Free energy of the Ising ferromagnet on the Union Jack lattice with two types of bond

The infinite Union Jack lattice has sites A and B in each cell (x,y). With a bare letter meaning cell 0, the bonds of type 1 are the translates of A–A(1,0), A–A(0,1), A–B(−1,0) and A–B(0,−1); those of type 2 are the translates of A–B and A–B(−1,−1). Each site has a spin + or −, and δᵢⱼ is 1 for equal spins and 0 otherwise. The Boltzmann weight has a factor 2^δᵢⱼ for each bond of type 1 and (11/10)^δᵢⱼ for each bond of type 2. Up to a shift of the energy's zero, that is H = −ΣJσᵢσⱼ with βJ₁ = 0.347 and βJ₂ = 0.048. Z sums these weights on a box of N sites with free boundaries. Bound p = lim (ln Z)/N, which is −βf per site.

Bounds are rounded outwards (lower ones down, upper ones up). Gaps and percentages come from the printed numbers.

Give the states +, − independent probabilities (32/33, 1/33) on A; (9/11, 2/11) on B. By Gibbs–Bogoliubov, p is at least any state's entropy plus its mean log weight, here 0.3050 + 1.7401 ln 2 + 0.7989 ln(11/10), so p ≥ 1.5872.

Order the sites by y, then x, then letter, and write the weight as a product of one factor W per site, which depends on that site and on a few earlier ones, its shield. Summing over the last site turns its W into a number R(shield), and so on backwards, so each site multiplies Z by between min R and max R. Moving a positive factor from some sites in one W to their translates in another leaves p unchanged, and can make R more even. Each site is numbered 0, and its shield 1, 2, … is the first k of its list, but always includes those before the semicolon, with which it interacts.
A: B(−1,0), A(−1,0), B(0,−1), A(0,−1), B(−1,−1); B(1,−1), A(1,−1), B(2,−1), A(2,−1), B(−2,0), B(3,−1), A(3,−1)
B: A; B(1,−1), A(1,−1), B(−1,0), B(2,−1), A(2,−1), A(−1,0), B(0,−1), B(−2,0), B(3,−1), A(3,−1), A(−2,0)
Shield states are listed up to reversing all spins.

With nothing moved, only the sites that interact with site 0 matter.
A: W = 2^(δ₀₁ + δ₀₂ + δ₀₃ + δ₀₄) · (11/10)^δ₀₅, so R(+++++) = 88/5 + 1 = 93/5, R(++++−) = 16 + 11/10 = 171/10, R(+++−+) = R(++−++) = R(+−+++) = R(+−−−−) = 44/5 + 2 = 54/5, R(+++−−) = R(++−+−) = R(+−++−) = R(+−−−+) = 8 + 11/5 = 51/5, and otherwise R = 42/5.
B: W = (11/10)^δ₀₁, and R = 11/10 + 1 = 21/10 always.
Hence 42/5 × 21/10 ≤ e^(2p) ≤ 93/5 × 21/10, and 1.435 ≤ p ≤ 1.833.

At k = 2, move factors from 1,2 of A to 0,1 of B; 1,3 of A to 0,2 of B and 3,4 of A to 0,1 of B.
A: W = 2^(δ₀₁ + δ₀₂ + δ₀₃ + δ₀₄) · (11/10)^δ₀₅ · (5/6)^(δ₁₂ + δ₃₄) · (5/7)^δ₁₃, so R(+++++) = 550/63 + 125/252 = 775/84, R(++++−) = 475/56, R(+++−+) = R(+−+++) = 45/7, R(+++−−) = R(+−++−) = 85/14, R(++−++) = R(+−−−−) = 9, R(++−+−) = R(+−−−+) = 17/2, R(++−−+) = R(++−−−) = 55/18 + 25/9 = 35/6, R(+−+−+) = R(+−+−−) = 6, R(+−−++) = R(+−−+−) = 42/5.
B: W = (11/10)^δ₀₁ · (6/5)^(2δ₀₁) · (7/5)^δ₀₂, so R(++) = 1386/625 + 1 = 2011/625, R(+−) = 198/125 + 7/5 = 373/125.
Hence 35/6 × 373/125 ≤ e^(2p) ≤ 775/84 × 2011/625, and 1.428 ≤ p ≤ 1.696.

Next, arbitrary moved factors are optimized for each side separately, the lower one by a local search, which tries breaking the symmetry only up to k = 10. The upper bound is then the Markov entropy decomposition, which replaces the entropy per site by that of a site given its shield. Gaps are relative to Δ = p − 1.4339, the gain over uniformly random states, which is 0.169 at the midpoint of the best bounds.
k | shield states | p ≥ | p ≤ | gap/Δ | time
1 | 17 | 1.591 | 1.682 | 54% | 0.2 s
2 | 18 | 1.593 | 1.680 | 51% | 0.3 s
3 | 20 | 1.594 | 1.651 | 34% | 0.3 s
4 | 24 | 1.594 | 1.648 | 32% | 0.3 s
6 | 64 | 1.595 | 1.645 | 30% | 0.3 s
8 | 256 | 1.595 | 1.620 | 15% | 0.6 s
10 | 1,024 | 1.595 | 1.613 | 11% | 5 s
12 | 4,096 | 1.595 | 1.610 | 8.9% | 17 s

Adding A(1,−1) for B at k = 3 divides the gap by 1.5, while adding B(1,−1) for B at k = 2 removes 4.4% of it. The table's best lower bound uses factors that break the symmetry as the product state does. The symmetric ones found give only 1.577. The Bethe approximation, 1.5962, is not excluded by the bounds. At k = 8, the upper bound is 1.833 with nothing moved, no better with one-site factors, 1.628 with pairs, no better with triples and 1.620 with four-site factors, as with all factors.

The local distribution that attains the k = 12 upper bound has, uncertified, ⟨δᵢⱼ⟩ = 0.811 on type 1 and ⟨δᵢⱼ⟩ = 0.736 on type 2, against 0.870 and 0.799 in the product state. With the weight (11/10)^(δᵢⱼ) changed to w^(δᵢⱼ), w = 33/40 gives p ≤ 1.418 and w = 22/15 gives p ≤ 1.839. As p is convex in ln w, with slope ⟨δᵢⱼ⟩ on type 2, chords to p ≥ 1.595 prove 0.61 ≤ ⟨δᵢⱼ⟩ ≤ 0.85, averaged over bonds of type 2.